Sum-rule bounds on the polarizability of HAlP⁻

HAlP⁻ is linear, in the order H–Al–P along z. It has Al–H = 1.62 Å and Al–P = 2.09 Å. Ĥ is the Coulomb Hamiltonian of 8 electrons (22 more are frozen) in 8 orbitals: 8σ² 9σ² 3π⁴ of Hartree–Fock (RHF) in aug-cc-pVDZ, and the 4 virtual combinations spanning their coupled response to an electric field along z. Its rounded integrals define a finite-basis problem, not the continuum one. Energies are in Eh, with totals counted from E(RHF) = −583.218 Eh. The Fock levels are 8σ −0.349 (56% on H), 9σ −0.158 (64% on P), 3π −0.077 (74% on P), v₁ 0.212, v₂ 0.239 and v₃ 0.339. Percentages are uncertified weights of orbitals on atoms and, below, of vectors in excitations i → a of the RHF determinant (only the largest are listed).

ψ is the lowest of 492 ¹A₁ states (in C₂v). An excited state n, at ω above it, has strength s = |⟨n|Z|ψ⟩|², where Z sums the electrons' coordinates. Bound α_zz = 2Σs/ω in atomic units, from the sums m_k = Σsωᵏ, which are expectation values in ψ, and a sharp floor under ω. Bounds are rounded outwards. Widths are taken from the printed bounds; other table entries, intermediate steps and diagnostics use unrounded values.

Z takes ψ into 491 excited ¹A₁ states, as 52% 3π → v₁, 34% 9σ → v₂ and 4.8% 8σ → v₃. The lowest (97% 3π → v₁) has ω ≥ Δ = 0.125. Both ψ and Δ come from an untimed diagonalization, and are then verified. The sums are m₀ = 15.7626, m₁ = 3.64872, m₂ = 0.911816 and m₃ = 0.265730. Putting every ω at Δ gives Unsöld's α_zz ≤ 2m₀/Δ = 31.525/0.125 ≈ 253. The mean is a₁ = m₁/m₀ = 0.23148, so by convexity α_zz ≥ 31.525/0.23148 ≈ 136. With the variance b₁² = m₂/m₀ − a₁² ≈ 0.004264, the worst case is a 2×2 matrix with elements a₁, b₁ and a* that has one level at Δ. That needs a* = 0.125 + 0.004264/(0.23148 − 0.125) ≈ 0.1650, so α_zz ≤ 31.525/(0.23148 − 0.004264/0.1650) ≈ 154. From m₃ the true element is a₂ ≈ 0.5818, and 31.525/(0.23148 − 0.004264/0.5818) ≈ 140.6 is a lower bound again. In general the sums through m_2k fix k Lanczos steps, and α_zz = 2m₀/(a₁ − b₁²/(a₂ − b₂²/…)). As the derivatives of 1/ω alternate in sign, this is too low when cut off after a_k (Gauss), and too high when closed by the a* that puts a pole at Δ (Radau):
k | a_k | b_k | a* | α_zz ≥ | ≤ | width/middle
1 | 0.2315 | 0.06530 | 0.1650 | 136 | 154 | 12%
2 | 0.5818 | 0.3886 | 0.4873 | 140.6 | 146.1 | 3.8%
3 | 1.059 | 0.4444 | 0.4702 | 142.1 | 143.9 | 1.3%
4 | 1.089 | 0.5076 | 0.5413 | 142.59 | 143.19 | 0.42%
5 | 1.095 | 0.5549 | 0.6814 | 142.77 | 143.01 | 0.17%
6 | 1.257 | 0.5644 | 0.6782 | 142.851 | 142.945 | 0.066%
7 | 1.749 | 0.8893 | 0.8637 | 142.872 | 142.914 | 0.029%

The 7 steps take 1 ms. At k = 2, Gauss puts the rounded strengths 15.27 at 0.220 and 0.50 at 0.594, and Radau 2.35 at 0.125, 13.34 at 0.246 and 0.08 at 0.929. The uncertified spectrum's main lines are 3.30 at 0.168 (82% 3π → v₁), 11.0 at 0.230 (81% 9σ → v₂) and 0.392 at 0.313 (84% 9σ → v₃). Radau's pole at Δ gives 26% of its bound, but that level is dark. The upper side has 59% of the unrounded slack. The oscillator strengths sum to 2m₁ = 7.30, against 8 active electrons.

For comparison, coupled Hartree–Fock with all electrons and all of aug-cc-pVDZ gives α_zz = 138 (uncertified). At a frequency ν < 0.125, 2/ω becomes 1/(ω − ν) + 1/(ω + ν). At k = 7, the ν² coefficient of α_zz lies in [3256, 3287], and α_zz(ν) in:
ν | k = 1 | k = 2 | k = 7
0.037 | [139, 162] | [144.7, 152.2] | [147.492, 147.589]
0.075 | [152, 200] | [158, 179] | [164.30, 164.94]
0.11 | [175, 407] | [187, 302] | [200, 211]

Changing Al–P from 2.09 Å, with new orbitals:
Al–P | Δ | m₀ | a₁ | b₁ | α_zz at k = 1 | at k = 7
1.80 Å | 0.149 | 13.98 | 0.2418 | 0.0615 | [115, 127] | [119.600, 119.609]
2.40 Å | 0.110 | 17.71 | 0.2221 | 0.0670 | [159, 185] | [169.142, 169.212]
3.30 Å | 0.080 | 16.63 | 0.1842 | 0.0710 | [180, 230] | [202.92, 203.05]

So α_zz rises at each step from 1.80 Å to 3.30 Å.